A hexagon in the magnetic field B = 1.2

The vertices are (3, 0), (6, 0), (8, 1), (6, 3), (1, 4) and (0, 1). Bound the lowest eigenvalue λ₁ of the continuum (−i∇ − A)², with curl A = B and hard walls.

Bounds, including that on |A|, are rounded outwards (lower ones down, upper ones up). Percentages come from the printed bounds.

The flux is 1.2×21.5/2π = 4.11 quanta. Take A = B(−0.1x − 0.7y + 1.7, 0.3x + 0.1y − 1.1).

corner | A/B | squared
(3, 0) | (1.4, −0.2) | 2
(6, 0) | (1.1, 0.7) | 1.7
(8, 1) | (0.2, 1.4) | 2
(6, 3) | (−1, 1) | 2
(1, 4) | (−1.2, −0.4) | 1.6
(0, 1) | (1, −1) | 2

So |A| ≤ 1.42B, and by the triangle inequality no √λₙ moves faster than 1.42 per unit of B. If the bound so carried for level n exceeds Ritz value n − 1, Lehmann–Goerisch restores tight lower bounds below n. Each step thus spends at least one level. At B = 0, where Lehmann–Goerisch starts the chain from Liu's bound on a higher level, 1.1158 ≤ λ₁ ≤ 1.1159. Each row carries one bound to the next field, checks it against the Ritz value below it, and encloses λ₁ there.

at the old B | new B | carried bound | Ritz | λ₁
λ₂₅ ≥ 17.67 | 0.01 | (√17.67 − 0.0142)² ≥ 17.55 | λ₂₄ ≤ 17.24 | 1.115 to 1.116
λ₂₃ ≥ 16.69 | 0.06 | (√16.69 − 0.071)² ≥ 16.11 | λ₂₂ ≤ 15.71 | 1.116 to 1.117
λ₂₁ ≥ 15.34 | 0.07 | (√15.34 − 0.0142)² ≥ 15.22 | λ₂₀ ≤ 14.96 | 1.117 to 1.118
λ₂₀ ≥ 14.81 | 0.13 | (√14.81 − 0.0852)² ≥ 14.16 | λ₁₉ ≤ 13.93 | 1.120 to 1.121
λ₁₈ ≥ 13.67 | 0.19 | (√13.67 − 0.0852)² ≥ 13.04 | λ₁₇ ≤ 12.82 | 1.126 to 1.127
λ₁₇ ≥ 12.70 | 0.21 | (√12.70 − 0.0284)² ≥ 12.49 | λ₁₆ ≤ 12.34 | 1.128 to 1.129
λ₁₆ ≥ 12.24 | 0.33 | (√12.24 − 0.1704)² ≥ 11.07 | λ₁₅ ≤ 11.00 | 1.146 to 1.147
λ₁₄ ≥ 10.75 | 0.43 | (√10.75 − 0.142)² ≥ 9.839 | λ₁₃ ≤ 9.714 | 1.167 to 1.168
λ₁₂ ≥ 9.507 | 0.54 | (√9.507 − 0.1562)² ≥ 8.568 | λ₁₁ ≤ 8.491 | 1.197 to 1.198
λ₁₀ ≥ 8.245 | 0.65 | (√8.245 − 0.1562)² ≥ 7.372 | λ₉ ≤ 7.340 | 1.233 to 1.234
λ₉ ≥ 7.295 | 0.73 | (√7.295 − 0.1136)² ≥ 6.694 | λ₈ ≤ 6.650 | 1.263 to 1.264
λ₈ ≥ 6.609 | 0.88 | (√6.609 − 0.213)² ≥ 5.559 | λ₇ ≤ 5.474 | 1.328 to 1.329
λ₇ ≥ 5.467 | 0.91 | (√5.467 − 0.0426)² ≥ 5.269 | λ₆ ≤ 5.207 | 1.343 to 1.344
λ₆ ≥ 5.193 | 1 | (√5.193 − 0.1278)² ≥ 4.626 | λ₅ ≤ 4.541 | 1.388 to 1.389
λ₅ ≥ 4.537 | 1.14 | (√4.537 − 0.1988)² ≥ 3.729 | λ₄ ≤ 3.682 | 1.466 to 1.467
λ₄ ≥ 3.674 | 1.2 | (√3.674 − 0.0852)² ≥ 3.354 | λ₃ ≤ 2.667 | 1.50192 to 1.50196

After 16 steps with 566 quintic functions (3.4 s), 1.50192 ≤ λ₁ ≤ 1.50196, a width of 0.010% of the magnetic shift, which is about 1.50196 − 1.1158 = 0.38616. Also 1.958 ≤ λ₂ ≤ 1.959 and 2.666 ≤ λ₃ ≤ 2.667. The Landau bound λ₁ ≥ B reaches 80% of λ₁, and the diamagnetic bound, which is the field-free 1.1158, reaches 74%. Uncertified, the field-free state has the position covariance C ≈ [1.27, −0.150; −0.150, 0.393], so its shift B² det C/tr C ≈ 0.413 in the best linear gauge is 1.07 times the true one.